The mixture A₂B₂ in a three-dimensional trap, with Gaussian forces

Two bosons A of mass 6 and two bosons B of mass 1 move in ℝ³, each with p²/2m + ½mx² (ħ = ω = 1). A pair at distance r has V = −2 exp(−r²/4) for AA, V = 8 exp(−r²/4) for AB and V = −4 exp(−r²/4) for BB. E is the ground-state energy.

Bounds, including those on the pairs' levels, are rounded outwards (lower ones down, upper ones up). The gap and percentages come from the printed numbers.

The total mass is 12 + 2 = 14. Post's identity makes H − 3/2 a sum of pair terms ½wp² + ½kr² + V, with k = mm′/14 and w = (m + m′)²/(14mm′). Bazley's projection certifies their levels.
pair | number | k | w | √(wk) | first order | level ≥
AA | 1 | 18/7 | 2/7 | 0.8571 | 1.2857 − 1.7737 | −0.5026
AB | 4 | 3/7 | 7/12 | 0.5000 | 0.7500 + 5.4496 | 3.2871
BB | 1 | 1/14 | 2/7 | 0.14286 | 0.2143 − 2.1773 | −2.9117
So E ≥ 1.5 − 0.5026 + 4 × 3.2871 − 2.9117 = 11.2341.

The internal kinetic energy of A₂ and B₂ can be reshared, since any normalized mix of pᵢ − P/N, pⱼ − P′/N′ and two species' relative momentum is conjugate to r, with P and P′ their total momenta. A share s from N bosons of total mass M gives like pairs w = 4s/M, and n unlike pairs √w = Σ√(s(N − 1)²/Mn) + √((M + M′)²/14MM′n). A gives 0.945 (was 6/7) to AA and 0.055 (was 1/7) to AB; B gives 0.158 (was 6/7) to AB and 0.842 (was 1/7) to BB (0.36 s to optimize).
pair | w, rounded down | √(wk) | first order | level ≥
AA | 0.945 × 1/3 ≥ 0.31500 | 0.9000 | 1.3500 − 1.7635 | −0.4286
AB | [√(0.055 × 1/48) + √(0.158 × 1/8) + √(7/48)]² ≥ 0.30943 | 0.36416 | 0.5462 + 5.9925 | 3.1496
BB | 0.842 × 2 ≥ 1.6840 | 0.3468 | 0.5202 − 1.2143 | −1.5934
Now E ≥ 1.5 − 0.4286 + 4 × 3.1496 − 1.5934 = 12.0764.

From above take exp(−½Σar²), with a = 3.1 for AA, 0.046 for AB and 0.67 for BB. A pair has ⟨r²⟩ = (3/2)R and ⟨exp(−r²/4)⟩ = (1 + R/4)^(−3/2), where R is its resistance in a network of conductances a. Modes within A have stiffness 2 × 3.1 + 2 × 0.046 = 6.292 and within B have stiffness 2 × 0.046 + 2 × 0.67 = 1.432. Energies are rounded up.
pair | R | (3/4)a(1/m + 1/m′) | (3/4)kR | ⟨V⟩ | all such pairs
AA | 2/6.292 ≈ 0.3179 | 0.7750 | 0.6131 | −1.7832 | −0.3951
AB | (1/2)/6.292 + (1/2)/1.432 + 1/0.1840 ≈ 5.8634 | 0.0403 | 1.8847 | 2.0661 | 15.9644
BB | 2/1.432 ≈ 1.39665 | 1.0050 | 0.0749 | −2.5524 | −1.4725
With the centre of mass, E ≤ 15.5968.

So 12.0764 ≤ E ≤ 15.5968. The gap 3.5204 is 28% of the trial state's Σ|⟨V⟩| = 12.6, and resharing closed 19% of Post's. Gaussians of the unrounded widths overshoot the reshared levels by totals of 0.0018 for AA, 3.3631 for AB and 0.0202 for BB, leaving 0.1353 for the trial state's extra kinetic energy and rounding. Repulsion wins, as E is above the free 6.

Changing only AB gives:
V for AB | A's share to AB | Post | reshared | upper
−8 exp(−r²/4) | 0.51 | −24.768 | −24.492 | −24.481
4 exp(−r²/4) | 0.037 | 8.478 | 9.434 | 10.587
16 exp(−r²/4) | 0.072 | 13.922 | 14.682 | 22.260